Bounds on the charge gap of cyclobutenedione in the Pariser–Parr–Pople model

The molecule is C₄H₂O₂, with the SMILES O=C1C=CC1=O. Its six heavy atoms, numbered in that order, have one π orbital each, and the six bonds are 1–2–3–4–5–6 and 2–5. The Hamiltonian is H = −t Σ hᵢⱼ + Σ εᵢnᵢ + U Σ nᵢ↑nᵢ↓ + Σ Vᵢⱼ(nᵢ − 1)(nⱼ − 1), where hᵢⱼ = Σσ (c†ᵢσ cⱼσ + h.c.) hops along a bond. Here t = 2.4 eV and U = 11.13 eV. The site energy εᵢ is −4 eV on oxygens 1 and 6, and 0 elsewhere. The geometry is idealized as flat, with bonds of 1.4 Å, regular rings and radial bonds from the rings. The last sum has each pair of atoms once. At r Å apart, Vᵢⱼ is the Mataga–Nishimoto form U/(1 + Ur/14.4) rounded to 0.01 eV, which at the shortest distances gives 5.35 eV at 1.40 Å, 4.40 eV at 1.98 Å and 3.71 eV at 2.59 Å.

E(N) is the lowest energy of this finite lattice model with N π electrons and any spin. We bound Δ = E(7) + E(5) − 2E(6), the model's ionization energy less its electron affinity.

Bounds are rounded outwards (lower ones down, upper ones up). Differences and percentages come from the printed numbers.

The Hückel levels are −6.333, −4.887, −3.158, 0.551, 0.691 and 5.136 eV, so six free electrons close a shell below a gap of 3.709 eV. Atom by atom, the frontier orbitals are (0.46, −0.16, −0.51, −0.51, −0.16, 0.46) at −3.158 eV and (0.22, −0.41, −0.53, 0.53, 0.41, −0.22) at 0.551 eV. The interaction alone is least for occupations such as 111110, 111111 and 211111, with 5, 6 and 7 electrons.

energy | N = 5 | N = 6 | N = 7 | second difference
free electrons | −25.598 | −28.756 | −28.205 | 3.709
least interaction energy | 0 | 0 | 11.13 | 11.13
best determinant found (upper bounds) | −17.992 | −17.966 | −10.613 | 7.327
Lanczos vector (upper bounds) | −19.172 | −19.375 | −11.496 | 8.082

The Lanczos vectors have spins 1/2, 0 and 1/2. To prove Δ > 0, lower bounds on E(5) and E(7) must add up to more than 2×(−19.375) = −38.750 eV. For each N we minimize ⟨H⟩ over moments for which ⟨A†B⟩ is a positive semidefinite matrix and ⟨A†(Σnᵢ − N)⟩ = 0, averaging over the symmetry (1↔6, 2↔5, 3↔4), and verify the dual solution in interval arithmetic. For N = 5 and 7 every multiplet has a member with total Sᶻ = ½, so that is fixed too. Rung 0 draws A and B from 1, cᵢσ, nᵢ, nᵢ↑nᵢ↓, cᵢ↑cᵢ↓ and the spins Sᵢ, and each later rung adds a family, all together with adjoints, spin-rotated images and i ↔ j.

rung | added | most moments | seconds | E(5) ≥ | E(6) ≥ | E(7) ≥ | Δ ≥ | Δ ≤
0 | – | 117 | 0.3 | −24.284 | −25.299 | −16.327 | −1.861 | 19.930
1 | nᵢ↓cᵢ↑ on the 6 atoms | 165 | 0.3 | −21.121 | −20.712 | −13.462 | 4.167 | 10.756
2 | c†c and cc on all 15 pairs (the D, Q and G conditions) | 615 | 4.7 | −19.365 | −19.527 | −11.706 | 7.679 | 8.386
3 | Sᶻᵢcⱼ↑ + S⁻ᵢcⱼ↓ on the 6 bonds | 719 | 6.1 | −19.359 | −19.481 | −11.686 | 7.705 | 8.294
4 | nᵢcⱼ↑ on the 6 bonds | 899 | 8.1 | −19.334 | −19.454 | −11.641 | 7.775 | 8.240
5 | c†ⱼ↓cᵢ↑cᵢ↓ on the 6 bonds | 1125 | 10 | −19.302 | −19.427 | −11.609 | 7.839 | 8.186
6 | Sᶻᵢcₖ↑ + S⁻ᵢcₖ↓ on the 6 pairs i, k two bonds apart | 1427 | 19 | −19.263 | −19.409 | −11.580 | 7.907 | 8.150

Rung 1 is the first to prove Δ > 0. By the last, six electrons are favoured over both 5 and 7 for every chemical potential between −19.375 + 19.263 = −0.112 and −11.580 + 19.375 = 7.795 eV. From rung 1 on, the interaction provably widens the free gap of 3.709 eV. Rung 2 shows that the determinants' 7.327 eV is too low. The last brackets on the three energies are 0.091, 0.034 and 0.084 eV wide, which makes that on Δ 0.243 eV wide, or 3.0% of the trial states' |Δ|.

Rung 6 gives these bounds when it is told less about the sector.

rung 6 with | E(5) ≥ | E(6) ≥ | E(7) ≥ | Δ ≥ | Δ ≤
no condition on Sᶻ | −19.344 | −19.409 | −11.673 | 7.733 | 8.150
only ⟨Σnᵢ⟩ = N | −19.344 | −19.412 | −11.677 | 7.729 | 8.156

These are some of the last rung's uncertified moments, with the symmetry-averaged trial states' in brackets.

moment | N = 5 | N = 6 | N = 7
⟨n₁⟩ | 1.059 (1.065) | 1.262 (1.264) | 1.542 (1.550)
⟨n₂⟩ | 0.784 (0.789) | 0.806 (0.804) | 0.852 (0.834)
⟨n₃⟩ | 0.657 (0.646) | 0.932 (0.932) | 1.106 (1.116)
Σ⟨nᵢ↑nᵢ↓⟩ | 0.550 (0.578) | 1.011 (1.021) | 1.761 (1.800)